Zero-point energy of ²⁸Si⁷⁵As from local energies

The ²Σ⁺ state of ²⁸Si⁷⁵As, not rotating and with electron spin ignored, is modelled in cm⁻¹ on the whole line by

H = −1.862 d²/dx² + V, V = 38000y² + 200y³ + 800y⁴, y = 1 − e⁻ˣ < 1.

Here x = 1.5(r − 2.105) for a bond length r in Å, and the reduced mass 20.37 u gives the kinetic coefficient K = 1.862. V was fitted to CCSD(T)/def2-TZVPP energies from 1.88 to 2.37 Å (rms error 3 cm⁻¹ about its unrounded minimum) and made to keep a single well outside that range; the rounded numbers define H.

Enclose the lowest eigenvalue E₀, and test the spectroscopic formulas for ²⁸Si⁷⁵As against it. All claims are about this model, not about experiment.

Bounds, including any figure marked "at least", are rounded outwards (lower ones down, upper ones up). Slacks and percentages come from the printed numbers.

Expanding, V = 38000(x² − 0.9947x³ + 0.5965x⁴ + …). Perturbation theory then gives levels Y₀₀ + ωₑ(v + ½) − ωₑxₑ(v + ½)², with ωₑ = 2√(1.862·38000) = 532.0000000, ωₑxₑ = 1.7885967 and Dunham's constant Y₀₀ = 0.0134637.

A Morse curve D(y − η)² has levels (2v + 1)√(KD)(1 − η) − K(v + ½)². With D = 37993 and η = −1×10⁻⁵, V minus that curve is about −3.799×10⁻⁶ − 0.7599y + 7y² + 200y³ + 800y⁴, which is at least −0.012 (lowest at y = 0.025). So

E₀ ≥ √(1.862·37993)·1.00001 − 1.862/4 − 0.012 ≥ 265.500.

For A = d/dx + W(y), H = K A†A + U with U = V − KW² + K(1 − y)dW/dy, so E₀ ≥ min U. A linear W repeats the Morse comparison. A term wy² in W would cancel the 200y³ at w ≈ 0.376, and keeps U bounded below for |w| < √(800/1.862) = 20.7. Take

W = −0.49737 + 142.866y + 0.376y²,
U ≈ 265.5559 + 0.0009773y − 5.416y² − 0.0444y³ + 799.7y⁴.

U has minima 265.5467 at y = −0.058 and 265.5468 at y = 0.058, so E₀ ≥ 265.546. That removes 69% of the Morse bound's slack. It is still 0.020 under the best upper bound below, 265.5662405. In an uncertified grid solution the discarded K⟨A†A⟩ accounts for under 10⁻⁵ cm⁻¹, and the rest is the mean of U above the bound.

From above, take φ = exp(−142.5x − 143e⁻ˣ). Integrating by parts, 286⟨yⁿ⁺¹⟩ = (1 − n)⟨yⁿ⟩ + n⟨yⁿ⁻¹⟩, so ⟨y⟩ = 0.003497, ⟨y²⟩ = 0.00349650350, ⟨y³⟩ = 1.223×10⁻⁵ and ⟨y⁴⟩ = 3.6591×10⁻⁵. The kinetic energy is 1.862·142.5/2, and

E₀ ≤ ⟨H⟩ ≈ 132.667500 + 132.867133 + 0.002445 + 0.029273, at most 265.56636.

The local energy Hφ/φ ≈ 265.8 − 76.04y² + 200y³ + 800y⁴ has variance σ² = 0.11598. Also V ≥ 38000y² − 1, which puts E₁ above 792.8. Temple's inequality, E₀ ≥ ⟨H⟩ − σ²/(E₁ − ⟨H⟩), then lowers ⟨H⟩ by 0.11598/(792.8 − 265.56636) ≈ 0.000220, to E₀ ≥ 265.56613.

Now multiply φ by a polynomial F(y). Any positive ψ gives Barta's bound E₀ ≥ min Hψ/ψ, which is the factorization with W = −ψ′/ψ; a linear program chooses F for it. Temple's bound uses the F of lowest energy (Ritz's). Each slack is the distance below 265.5662405, relative to the anharmonic shift |E₀ − ωₑ/2| = 0.434.

degree ≤ | Barta | slack | Temple | slack | Ritz (upper) | time
0 | 259.81 | 1330% | 265.56613 | 0.025% | 265.56636 | 100 ms
2 | 265.529 | 8.6% | 265.5662328 | 0.0018% | 265.5662442 | 400 ms
4 | 265.543 | 5.4% | 265.5662403 | 4.6×10⁻⁵% | 265.5662405 | 400 ms
6 | 265.56598 | 0.060% | 265.5662404 | 2.3×10⁻⁵% | 265.5662405 | 700 ms
8 | 265.5662336 | 0.0016% | 265.5662404 | 2.3×10⁻⁵% | 265.5662405 | 1.3 s

Barta's certificate for degree ≤ 6 is F = 1 − 0.0025566y + 0.062972y² − 0.08004y³ − 0.435y⁴ − 0.3424y⁵. Its local energy dips to 265.565992 at y = −0.111, 265.565989 at y = −0.005 and 265.565990 at y = 0.095, while φ has an rms width of 0.059 in y. Sturm's theorem shows that neither F nor (H − 265.56598)(Fφ)/φ has a root with y ≤ 1.

Barta's bound passes Temple's for φ alone at degree 8. For ²⁸Si⁷⁵As the best enclosure is 265.5662404 ≤ E₀ ≤ 265.5662405 cm⁻¹. Hence ωₑ/2 = 266.000 is too high by at least 0.43, ωₑ/2 − ωₑxₑ/4 = 265.5529 is too low by at least 0.013 and ωₑ/2 − ωₑxₑ/4 + Y₀₀ = 265.5663145 is too high by at least 7.4×10⁻⁵.

Gaps and ratios use the printed bounds unless stated. Intermediate decimals and uncertified values are each rounded from full precision. The final lower bound is the table's at degree 6, and the worked certificates are lower rungs.